Frustration among twelve commuting Pauli strings on five qubits

Each site has a spin ½ with Pauli matrices X, Y, Z, and a string is a product of these. Using the relations among its commuting terms, find the lowest eigenvalue E₀ of
  (a) H = Y₁Y₂X₄ − X₁Z₂Z₅ − Y₁Z₃X₅ + Z₁Z₄Y₅ + Z₂Z₃Z₄ − X₂Y₄X₅ − X₃X₄Z₅ + Z₁Y₂Y₃Z₄ − X₁X₂Y₃X₅ − Y₁Z₂Z₄X₅ + X₁Z₃Z₄Z₅ + Y₂Z₃X₄X₅
  (b) H = 5X₁X₂Z₃ − 2Z₁X₃X₄ − 5Y₁Y₃Y₅ − 5Z₂Y₃Z₄ + 4Y₂X₃X₅ − 3X₂X₄Y₅ − 3Z₃Y₄Z₅ + 2Y₁X₂Y₃X₄ − 4Z₁Z₂Z₃Y₄ + 5X₁Y₂X₃Z₄ − 5Z₁Y₂X₄X₅ + 2Z₁Y₃Z₄Z₅
  (c) H = Z₁Z₂Z₃ − 2X₁Y₂X₄ − Y₁Y₃Y₄ − X₁X₃Y₅ − X₂X₃Z₄ − 2Y₂Y₃Z₅ − Z₂Y₄Y₅ + Z₃X₄X₅ + 2Y₁X₂Z₃X₄ − 2Z₁Y₂Y₃Z₄ − 2Y₁Z₂Y₃Y₅ + 2Z₁Z₂X₄X₅
  (d) H = 3Y₁Y₂X₄ − 2X₁X₂X₅ + 2X₁Y₃Y₄ − Y₁Z₃Y₅ − 3Z₁Z₄Z₅ − Y₂Y₃Z₅ + 3Z₂Y₄Y₅ + Z₁Y₂Y₃Z₄ − 3Y₁X₂Z₄Y₅ − X₁Z₃Z₄X₅ − 2Z₁X₃Y₄Y₅ − 3Z₂X₃Z₄Z₅

(a) Give each string the sign that H favours: g₁ = −Y₁Y₂X₄, g₂ = X₁Z₂Z₅, g₃ = Y₁Z₃X₅, g₄ = −Z₁Z₄Y₅, g₅ = −Z₂Z₃Z₄, g₆ = X₂Y₄X₅, g₇ = X₃X₄Z₅, g₈ = −Z₁Y₂Y₃Z₄, g₉ = X₁X₂Y₃X₅, g₁₀ = Y₁Z₂Z₄X₅, g₁₁ = −X₁Z₃Z₄Z₅, g₁₂ = −Y₂Z₃X₄X₅. With the projectors uₖ = (1 − gₖ)/2,
  H = −12 + 2u₁ + 2u₂ + 2u₃ + 2u₄ + 2u₅ + 2u₆ + 2u₇ + 2u₈ + 2u₉ + 2u₁₀ + 2u₁₁ + 2u₁₂.

Where a product is −1, at least one factor is −1. Among the frustrated products are
  g₁g₆g₁₀ = (−Y₁Z₂Z₄X₅)(Y₁Z₂Z₄X₅) = −1, so u₁ + u₆ + u₁₀ ≥ 1
  g₃g₄g₁₁ = (X₁Z₃Z₄Z₅)(−X₁Z₃Z₄Z₅) = −1, so u₃ + u₄ + u₁₁ ≥ 1
With weights 2 and 2 they add up to 2u₁ + 2u₃ + 2u₄ + 2u₆ + 2u₁₀ + 2u₁₁ ≥ 4. No coefficient exceeds H's, so E₀ ≥ −12 + 4 = −8.

The strings g₁, g₂, g₃, g₄ and g₇ are independent, so some state has g₁ = g₂ = g₃ = g₇ = 1, g₄ = −1. In it
  g₅ = −g₂g₃g₄ = 1
  g₆ = −g₁g₂g₄ = 1
  g₈ = −g₁g₃g₄g₇ = 1
  g₉ = g₁g₂g₃g₇ = 1
  g₁₀ = g₂g₄ = −1
  g₁₁ = −g₃g₄ = 1
  g₁₂ = g₁g₃ = 1
It pays for g₄ and g₁₀, and has energy −12 + 2 + 2 = −8. The bounds meet, so E₀ = −8.

(b) Let g₁ = −X₁X₂Z₃, g₂ = Z₁X₃X₄, g₃ = Y₁Y₃Y₅, g₄ = Z₂Y₃Z₄, g₅ = −Y₂X₃X₅, g₆ = X₂X₄Y₅, g₇ = Z₃Y₄Z₅, g₈ = −Y₁X₂Y₃X₄, g₉ = Z₁Z₂Z₃Y₄, g₁₀ = −X₁Y₂X₃Z₄, g₁₁ = Z₁Y₂X₄X₅, g₁₂ = −Z₁Y₃Z₄Z₅. Then
  H = −45 + 10u₁ + 4u₂ + 10u₃ + 10u₄ + 8u₅ + 6u₆ + 6u₇ + 4u₈ + 8u₉ + 10u₁₀ + 10u₁₁ + 4u₁₂.

Among the frustrated products are
  g₁g₄g₁₀ = (X₁Y₂X₃Z₄)(−X₁Y₂X₃Z₄) = −1, so u₁ + u₄ + u₁₀ ≥ 1
  g₂g₅g₁₁ = (−Z₁Y₂X₄X₅)(Z₁Y₂X₄X₅) = −1, so u₂ + u₅ + u₁₁ ≥ 1
  g₃g₆g₈ = (Y₁X₂Y₃X₄)(−Y₁X₂Y₃X₄) = −1, so u₃ + u₆ + u₈ ≥ 1
With weights 10, 4 and 4 they add up to 10u₁ + 4u₂ + 4u₃ + 10u₄ + 4u₅ + 4u₆ + 4u₈ + 10u₁₀ + 4u₁₁ ≥ 18, so E₀ ≥ −45 + 18 = −27.

The strings g₁, g₂, g₃, g₄ and g₅ are independent, so some state has g₁ = g₃ = g₅ = 1, g₂ = g₄ = −1. In it
  g₆ = −g₁g₂g₃ = 1
  g₇ = g₁g₂g₃g₄g₅ = 1
  g₈ = g₁g₂ = −1
  g₉ = g₂g₄ = 1
  g₁₀ = −g₁g₄ = 1
  g₁₁ = −g₂g₅ = 1
  g₁₂ = −g₁g₃g₄g₅ = 1
It pays for g₂, g₄ and g₈, and has energy −45 + 4 + 10 + 4 = −27. The bounds meet, so E₀ = −27.

(c) Let g₁ = −Z₁Z₂Z₃, g₂ = X₁Y₂X₄, g₃ = Y₁Y₃Y₄, g₄ = X₁X₃Y₅, g₅ = X₂X₃Z₄, g₆ = Y₂Y₃Z₅, g₇ = Z₂Y₄Y₅, g₈ = −Z₃X₄X₅, g₉ = −Y₁X₂Z₃X₄, g₁₀ = Z₁Y₂Y₃Z₄, g₁₁ = Y₁Z₂Y₃Y₅, g₁₂ = −Z₁Z₂X₄X₅. Then
  H = −18 + 2u₁ + 4u₂ + 2u₃ + 2u₄ + 2u₅ + 4u₆ + 2u₇ + 2u₈ + 4u₉ + 4u₁₀ + 4u₁₁ + 4u₁₂.

Among the frustrated products are
  g₁g₈g₁₂ = (Z₁Z₂X₄X₅)(−Z₁Z₂X₄X₅) = −1, so u₁ + u₈ + u₁₂ ≥ 1
  g₃g₅g₉ = (Y₁X₂Z₃X₄)(−Y₁X₂Z₃X₄) = −1, so u₃ + u₅ + u₉ ≥ 1
  g₂g₆g₁₁g₁₂ = (X₁Y₃X₄Z₅)(Y₁Z₂Y₃Y₅)(−Z₁Z₂X₄X₅) = (Z₁Z₂X₄X₅)(−Z₁Z₂X₄X₅) = −1, so u₂ + u₆ + u₁₁ + u₁₂ ≥ 1
  g₄g₇g₉g₁₀ = (X₁Z₂X₃Y₄)(−Y₁X₂Z₃X₄)(Z₁Y₂Y₃Z₄) = (−Z₁Y₂Y₃Z₄)(Z₁Y₂Y₃Z₄) = −1, so u₄ + u₇ + u₉ + u₁₀ ≥ 1
With weights 2, 2, 2 and 2 they add up to 2u₁ + 2u₂ + 2u₃ + 2u₄ + 2u₅ + 2u₆ + 2u₇ + 2u₈ + 4u₉ + 2u₁₀ + 2u₁₁ + 4u₁₂ ≥ 8, so E₀ ≥ −18 + 8 = −10.

The strings g₁, g₂, g₃, g₄ and g₆ are independent, so some state has g₁ = g₂ = g₄ = g₆ = 1, g₃ = −1. In it
  g₅ = −g₁g₂g₃ = 1
  g₇ = g₁g₃g₄ = −1
  g₈ = g₂g₄g₆ = 1
  g₉ = g₁g₂ = 1
  g₁₀ = −g₂g₃ = 1
  g₁₁ = g₁g₄ = 1
  g₁₂ = −g₁g₂g₄g₆ = −1
It pays for g₃, g₇ and g₁₂, and has energy −18 + 2 + 2 + 4 = −10. The bounds meet, so E₀ = −10.

(d) Let g₁ = −Y₁Y₂X₄, g₂ = X₁X₂X₅, g₃ = −X₁Y₃Y₄, g₄ = Y₁Z₃Y₅, g₅ = Z₁Z₄Z₅, g₆ = Y₂Y₃Z₅, g₇ = −Z₂Y₄Y₅, g₈ = −Z₁Y₂Y₃Z₄, g₉ = Y₁X₂Z₄Y₅, g₁₀ = X₁Z₃Z₄X₅, g₁₁ = Z₁X₃Y₄Y₅, g₁₂ = Z₂X₃Z₄Z₅. Then
  H = −25 + 6u₁ + 4u₂ + 4u₃ + 2u₄ + 6u₅ + 2u₆ + 6u₇ + 2u₈ + 6u₉ + 2u₁₀ + 4u₁₁ + 6u₁₂.

Among the frustrated products are
  g₁g₃g₈ = (Z₁Y₂Y₃Z₄)(−Z₁Y₂Y₃Z₄) = −1, so u₁ + u₃ + u₈ ≥ 1
  g₁g₇g₉ = (−Y₁X₂Z₄Y₅)(Y₁X₂Z₄Y₅) = −1, so u₁ + u₇ + u₉ ≥ 1
  g₂g₅g₉ = (−Y₁X₂Z₄Y₅)(Y₁X₂Z₄Y₅) = −1, so u₂ + u₅ + u₉ ≥ 1
  g₄g₅g₁₀ = (−X₁Z₃Z₄X₅)(X₁Z₃Z₄X₅) = −1, so u₄ + u₅ + u₁₀ ≥ 1
  g₅g₇g₁₁g₁₂ = (Z₁Z₂X₄X₅)(Z₁X₃Y₄Y₅)(Z₂X₃Z₄Z₅) = (−Z₂X₃Z₄Z₅)(Z₂X₃Z₄Z₅) = −1, so u₅ + u₇ + u₁₁ + u₁₂ ≥ 1
With weights 2, 4, 2, 2 and 2 they add up to 6u₁ + 2u₂ + 2u₃ + 2u₄ + 6u₅ + 6u₇ + 2u₈ + 6u₉ + 2u₁₀ + 2u₁₁ + 2u₁₂ ≥ 12, so E₀ ≥ −25 + 12 = −13.

The strings g₁, g₂, g₃, g₄ and g₅ are independent, so some state has g₁ = g₅ = −1, g₂ = g₃ = g₄ = 1. In it
  g₆ = g₁g₃g₅ = 1
  g₇ = g₁g₂g₅ = 1
  g₈ = −g₁g₃ = 1
  g₉ = −g₂g₅ = 1
  g₁₀ = −g₄g₅ = 1
  g₁₁ = g₃g₄ = 1
  g₁₂ = −g₁g₂g₃g₄ = 1
It pays for g₁ and g₅, and has energy −25 + 6 + 6 = −13. The bounds meet, so E₀ = −13.